A lower bound from overlapping impurity models for a C₁₃H₁₃ cation with one hexagon in the Hubbard model

The neutral parent is C₁₃H₁₃, with the SMILES [CH2]C1=C(C=C)C=CC(=C)C1=CC=C. Its 13 carbons, numbered in that order, have one π orbital each, and the 13 bonds are 1–2–3–4–5, 6–7–8–9, 10–11–12–13, 2–10, 3–6 and 8–10. The Hamiltonian is H = −t Σ hᵢⱼ + U Σ nᵢ↑nᵢ↓, where hᵢⱼ = Σσ (c†ᵢσ cⱼσ + h.c.) hops along a bond. Here t = 1 and U = 2, so energies are in units of t.

We bound E₀, the lowest energy of this finite lattice model with 12 π electrons, by writing H as small impurity models plus free electrons.

Bounds are rounded outwards (lower ones down, upper ones up). Gaps and their percentages come from the printed numbers.

The Hückel levels are ±2.356, ±1.718, ±1.488, ±1.188, ±0.860, ±0.363 and 0, so 12 free electrons close a shell below a gap of 0.363. The best determinant found, which breaks spin symmetry with |n↑ − n↓| up to 0.63, gives −10.446 and a matrix-product state of bond dimension 320 gives E₀ ≤ −11.387. The difference, 0.941, serves as the correlation energy.

Let P be the spin-summed density matrix of free electrons at a temperature τ. For τ = 0.5, the best of seven tried for single atoms, the chemical potential is −0.20 and the occupations, each rounded from its full value, are 1.97, 1.91, 1.86, 1.76, 1.58, 1.17, 0.81, 0.49, 0.22, 0.12, 0.07, 0.04 and 0.01. In P, atom i is tied to just one other orbital, its bath fᵢ ∝ Σ Pᵢⱼcⱼ over j ≠ i. Since 2n↑n↓ = (n − 1)² + (n − 1), we take from H, for each atom, the two-orbital piece (nᵢ − 1)² − vΣσ(c†ᵢσfᵢσ + h.c.) + a(nᵢ − 1) + b(Σσ f†ᵢσfᵢσ − 1), with fᵢ normalized. What remains has no interaction, and the lowest energies of all the parts add up to a lower bound, although the fᵢ overlap. A piece's lowest energy is taken over all electron numbers. Below, fᵢ is row i of 100P, rounded and without its smallest entries; v, a and b are tuned; and the slack is the piece's mean in the trial state less its bound.

atom | fᵢ ∝ | v | a | b | energy ≥ | slack
1 | 59c₂ − 9c₁₁ − 8c₄ − 7c₆ − 5c₈ + 4c₃ + 4c₁₀ | 0.3 | 0.52 | 0.18 | −0.2979 | 0.094
2 | 59c₁ + 45c₁₀ + 44c₃ − 12c₇ − 8c₅ − 6c₁₂ − 5c₉ + 3c₁₁ | 0.74 | 0.36 | 0.22 | −1.0655 | 0.064
3 | 51c₆ + 48c₄ + 44c₂ − 11c₈ + 4c₁ + 4c₅ − 4c₁₁ + 3c₇ | 0.45 | 0.56 | 0.3 | −0.5411 | 0.081
4 | 66c₅ + 48c₃ − 8c₁ − 7c₇ − 4c₁₀ + 3c₆ + 3c₉ | 0.66 | 0.31 | 0.1 | −0.9190 | 0.048
5 | 66c₄ − 10c₆ − 8c₂ + 4c₃ + 3c₈ | 0.32 | 0.48 | 0.2 | −0.3239 | 0.049
6 | 59c₇ + 51c₃ − 12c₁₀ − 10c₅ − 9c₉ − 7c₁ + 3c₄ | 0.48 | 0.46 | 0.21 | −0.5932 | 0.059
7 | 59c₆ + 49c₈ − 12c₂ − 7c₄ + 5c₉ − 5c₁₁ + 3c₃ | 0.42 | 0.54 | 0.29 | −0.4880 | 0.069
8 | 58c₉ + 49c₇ + 44c₁₀ − 11c₃ − 6c₁₂ − 5c₁ + 3c₅ | 0.65 | 0.48 | 0.35 | −0.8958 | 0.060
9 | 58c₈ − 9c₆ − 9c₁₁ − 5c₂ + 5c₇ + 4c₁₀ + 3c₄ | 0.27 | 0.49 | 0.15 | −0.2516 | 0.099
10 | 52c₁₁ + 45c₂ + 44c₈ − 12c₆ − 10c₁₃ + 4c₁ − 4c₄ + 4c₉ + 3c₁₂ | 0.49 | 0.45 | 0.23 | −0.6085 | 0.111
11 | 54c₁₂ + 52c₁₀ − 9c₁ − 9c₉ + 6c₁₃ − 5c₇ − 4c₃ + 3c₂ | 0.39 | 0.52 | 0.28 | −0.4446 | 0.115
12 | 64c₁₃ + 54c₁₁ − 6c₂ − 6c₈ + 3c₁₀ | 0.65 | 0.43 | 0.32 | −0.8949 | 0.058
13 | 64c₁₂ − 10c₁₀ + 6c₁₁ | 0.32 | 0.5 | 0.2 | −0.3257 | 0.085

The 13 pieces add up to at least −7.6497. H's one-body matrix less theirs has eigenvalues e = −1.929, −1.360, −1.172, −0.852, −0.631, −0.608, −0.607, −0.603, −0.602, −0.572, −0.398, −0.170 and 0.374, and the remainder is Σ e(n − 1) over those orbitals, plus (U/2)(12 − 13) = −1. With 12 electrons Σ e(n − 1) is at least −3.974, so E₀ ≥ −1 − 3.974 − 7.6497 = −12.6237. The 13 pieces' slacks add up to 0.992, which is 80% of the 1.2367 between this and the upper bound. The pieces take so much hopping that the gap at the Fermi level shrinks from 0.363 to almost nothing in the remainder.

With P unrounded, τ sets how far the baths reach. A piece can also be a bond with its baths (orthogonalized to it and each other), any one-body terms and tuned shares of U. Each bound is found and verified in about 0.2 s for atoms and 1.1 s for bonds, and gaps are shares of the correlation energy.

τ | neighbours' share of Σ Pᵢⱼ², i ≠ j | E₀ ≥ from 13 atoms | gap | E₀ ≥ from 13 bonds | gap
0.1 | 86% | −12.796 | 150% | −11.857 | 50%
0.2 | 90% | −12.749 | 145% | −11.909 | 55%
0.3 | 93% | −12.676 | 137% | −11.888 | 53%
0.5 | 96% | −12.610 | 130% | −11.834 | 48%
0.7 | 98% | −12.649 | 134% | −11.812 | 45%
1 | 99% | −12.758 | 146% | −11.840 | 48%
2 | 99.9% | −12.928 | 164% | −11.951 | 60%

Without baths, the bounds and gaps are −15.947 (485%) for atoms, −14.188 (298%) for bonds, −12.902 (161%) for triples and −12.162 (82%) for connected sets of four. At best, −11.812 ≤ E₀ ≤ −11.387. At other U, the best of those temperatures give:

U | best determinant | E₀ ≤ | τ | E₀ ≥ from atoms | gap | τ | E₀ ≥ from bonds | gap
0.5 | −14.548 | −14.614 | 0.1 | −14.785 | 259% | 0.1 | −14.667 | 80%
1 | −13.154 | −13.414 | 0.1 | −13.920 | 195% | 0.1 | −13.569 | 60%
4 | −6.880 | −8.589 | 1 | −10.699 | 123% | 1 | −9.405 | 48%
8 | −4.245 | −5.922 | 2 | −8.819 | 173% | 2 | −7.224 | 78%